Adsorbed layer on the two-sublattice honeycomb lattice, with a hard core, V₄, V₅, V₅′, ε_A and ε_B

The infinite two-sublattice honeycomb lattice consists of the integer points (x, y) with x − y ≡ 1 (type A) or 2 (type B) mod 3, with metric R² = x² + xy + y². Each site has an occupation n = 0 or 1, and H = Σ V nᵢnⱼ, counting each pair once, with couplings labelled by symmetry class. No two particles may form a pair of class 1, 2, 2′ or 3. A particle also costs ε_A on type A and ε_B on type B. The particles model adatoms on the fcc (A) and hcp (B) hollows of a (111) face, ignoring any lower symmetry of the substrate.

class | R² | example | pairs per site
1 | 1 | (1,0) to (0,1), A–B | 3/2
2 | 3 | (1,0) to (0,2), A–A | 3/2
2′ | 3 | (2,0) to (0,1), B–B | 3/2
3 | 4 | (1,0) to (−1,0), A–B | 3/2
4 | 7 | (−2,0) to (0,1), A–B | 3
5 | 9 | (−2,0) to (1,0), A–A | 3/2
5′ | 9 | (−1,0) to (2,0), B–B | 3/2

Bound the least energy per site E₀ at each coverage θ from 0 to close packing, for (V₄, V₅, V₅′, ε_A, ε_B) = (20, 14, 17, 0, 19), (12, 11, 2, 0, 3), (5, 2, 1, 0, 5), (4, 1, 3, 2, 0), (5, 3, 5, 5, 0) and (6, 1, 2, 4, 0).

With spatial averages θ = ⟨n⟩ and P = ⟨nᵢnⱼ⟩, the energy per site is E = 3V₄P₄ + (3/2)V₅P₅ + (3/2)V₅′P₅′ + (1/2)ε_A θ_A + (1/2)ε_B θ_B. An inequality that holds in every state of a small cluster can be averaged over all the cluster's symmetry images. That makes it a linear constraint on these moments in any configuration, periodic or not. Below, a, b, c, … are the values on a cluster's sites, in order, and brackets give the classes of their pairs. Coexisting domains of two structures attain the chord between their points (θ, E). Kanamori's method proves a chord to be E₀ by writing E minus the chord as a sum of nonnegative terms. Overall θ = (θ_A + θ_B)/2.

For (20, 14, 17, 0, 19), E = (19/2)θ_B + 60P₄ + 21P₅ + (51/2)P₅′. A search of periodic cells suggests these structures, with moments (θ_A, θ_B, P₄, P₅, P₅′):
I: the empty lattice; (0, 0, 0, 0, 0); θ = 0, E = 0
II: particles only at (1,0), with periods (2,2), (−2,4) (8-site 2×2 cell); (1/4, 0, 0, 0, 0); θ = 1/8, E = 0
III: particles only where 4x − y ≡ 1, 8 mod 18 (12-site cell); (1/6, 1/6, 1/12, 0, 0); θ = 1/6, E = 79/12

Chord I–II is exact, as E = (19/2)θ_B + 60P₄ + 21P₅ + (51/2)P₅′ ≥ 0.
On the triangle a (1,0), b (3,1), c (0,2) [types ABA; ac excluded; ab, bc in class 4], the integer N = a−b+c has ⟨N⟩ = 2θ_A − θ_B and ⟨N²⟩ = 2θ_A + θ_B − 4P₄, so N(N−1) ≥ 0 gives L₁ = θ_B − 2P₄ ≥ 0.
On the 8-site cluster a (0,−1), b (1,−1), c (−1,0), d (1,0), e (2,0), f (−1,1), g (0,1), k (0,2) [types ABBABABA; ab, ac, ad, af, ag, bc, bd, be, bf, bg, cd, cf, cg, de, df, dg, dk, eg, ek, fg, fk, gk excluded; ae, bk, ck, ef in 4; ak in 5; ce in 5′], N = a+b+c+d+e+f+g+k has ⟨N⟩ = 4θ_A + 4θ_B and ⟨N²⟩ = 4θ_A + 4θ_B + 8P₄ + 2P₅ + 2P₅′, so (N−1)(N−2) ≥ 0 gives L₂ = 1 − 4θ_A − 4θ_B + 4P₄ + P₅ + P₅′ ≥ 0.
Chord II–III is exact, as E − (158θ − 79/4) = (19/2)L₁ + (79/4)L₂ + (5/4)P₅ + (23/4)P₅′ ≥ 0.
On the regular hexagon a (1,0), b (2,0), c (0,1), d (2,1), e (0,2), f (1,2) [types ABBAAB; all pairs excluded], only one particle fits, so L₃ = 1 − 3θ_A − 3θ_B ≥ 0.
Also 1/6 − θ = (1/6)L₃, so III is close-packed.

So at chemical potential μ the ground state has θ = 1/8 for 0 < μ < 158. A linear program at fixed θ also bounds E₀, starting from the range that the one-site moments leave each term alone (Fréchet's inequalities). The table gives its bound at the θ of II and III as larger clusters are admitted, and the worst gap there, relative to |E| = 79/12 of III.

θ | 1/8 | 1/6 | gap
each term alone (Fréchet) | 0 | 0 | 100%
plus L on ≤ 3 sites | 0 | 0 | 100%
plus L on ≤ 6 sites | 0 | 0 | 100%
plus L on ≤ 8 sites | 0 | 79/12 | 0

For (12, 11, 2, 0, 3), E = (3/2)θ_B + 36P₄ + (33/2)P₅ + 3P₅′. The candidates are:
I: θ = 0, E = 0
II: θ = 1/8, E = 0
IV: particles only at (0,1), with periods (3,0), (0,3) (6-site √3×√3 cell); (0, 1/3, 0, 0, 1/3); θ = 1/6, E = 3/2

Chord I–II is exact, as E = (3/2)θ_B + 36P₄ + (33/2)P₅ + 3P₅′ ≥ 0.
On (−1,0), (2,0) [types BB; in class 5′], L₄ = ⟨a(1−b)⟩ = θ_B − P₅′ ≥ 0.
Chord II–IV is exact, as E − (36θ − 9/2) = (9/2)L₂ + (3/2)L₄ + 18P₄ + 12P₅ ≥ 0.
So θ = 1/8 for 0 < μ < 36. At θ = 1/6 the linear program's bound, with Fréchet's inequalities always kept, drops from 3/2 to 0 without L₂. No other single L matters there.

For (5, 2, 1, 0, 5), E = (5/2)θ_B + 15P₄ + 3P₅ + (3/2)P₅′. The candidates are:
I: θ = 0, E = 0
II: θ = 1/8, E = 0
V: particles only at (1,0), with periods (3,0), (0,3) (6-site √3×√3 cell); (1/3, 0, 0, 1/3, 0); θ = 1/6, E = 1

Chord I–II is exact, as E = (5/2)θ_B + 15P₄ + 3P₅ + (3/2)P₅′ ≥ 0.
Chord II–V is exact, as E − (24θ − 3) = 3L₂ + (3/2)L₄ + θ_B + 3P₄ ≥ 0.
So θ = 1/8 for 0 < μ < 24. At θ = 1/6 the linear program's bound drops from 1 to 0 without L₂. No other single L matters there.

For (4, 1, 3, 2, 0), E = θ_A + 12P₄ + (3/2)P₅ + (9/2)P₅′. The candidates are:
I: θ = 0, E = 0
VI: particles only at (0,1), with periods (2,2), (−2,4) (8-site 2×2 cell); (0, 1/4, 0, 0, 0); θ = 1/8, E = 0
V: θ = 1/6, E = 5/6

Chord I–VI is exact, as E = θ_A + 12P₄ + (3/2)P₅ + (9/2)P₅′ ≥ 0.
On (−2,0), (1,0) [types AA; in class 5], L₅ = ⟨a(1−b)⟩ = θ_A − P₅ ≥ 0.
Chord VI–V is exact, as E − (20θ − 5/2) = (5/2)L₂ + L₅ + 2P₄ + 2P₅′ ≥ 0.
So θ = 1/8 for 0 < μ < 20. At θ = 1/6 the linear program's bound drops from 5/6 to 0 without L₂. No other single L matters there.

For (5, 3, 5, 5, 0), E = (5/2)θ_A + 15P₄ + (9/2)P₅ + (15/2)P₅′. The candidates are:
I: θ = 0, E = 0
VI: θ = 1/8, E = 0
III: θ = 1/6, E = 5/3

Chord I–VI is exact, as E = (5/2)θ_A + 15P₄ + (9/2)P₅ + (15/2)P₅′ ≥ 0.
On a (1,−1), b (1,0), c (2,0), d (0,1), e (2,1), f (0,2), g (1,2) [types BABBAAB; ab, ac, ad, bc, bd, be, bf, bg, cd, ce, cf, cg, de, df, dg, ef, eg, fg excluded; ae, af in 4; ag in 5′], N = a+b+c+d+e+f+g has ⟨N⟩ = 3θ_A + 4θ_B and ⟨N²⟩ = 3θ_A + 4θ_B + 4P₄ + 2P₅′, so (N−1)(N−2) ≥ 0 gives L₆ = 1 − 3θ_A − 4θ_B + 2P₄ + P₅′ ≥ 0.
Chord VI–III is exact, as E − (40θ − 5) = (5/2)L₂ + (5/2)L₆ + 2P₅ + (5/2)P₅′ ≥ 0.
So θ = 1/8 for 0 < μ < 40. At θ = 1/6 the linear program's bound drops from 5/3 to 5/6 without L₂ and 35/24 without L₆. No other single L matters there.

For (6, 1, 2, 4, 0), E = 2θ_A + 18P₄ + (3/2)P₅ + 3P₅′. The candidates are:
I: θ = 0, E = 0
VI: θ = 1/8, E = 0
IV: θ = 1/6, E = 1

Chord I–VI is exact, as E = 2θ_A + 18P₄ + (3/2)P₅ + 3P₅′ ≥ 0.
Chord VI–IV is exact, as E − (24θ − 3) = L₂ + 2L₆ + 10P₄ + (1/2)P₅ ≥ 0.
So θ = 1/8 for 0 < μ < 24. At θ = 1/6 the linear program's bound drops from 1 to 2/3 without L₂. No other single L matters there.

The searches whose results were kept took 0.06 s, with candidate clusters and inequalities already listed.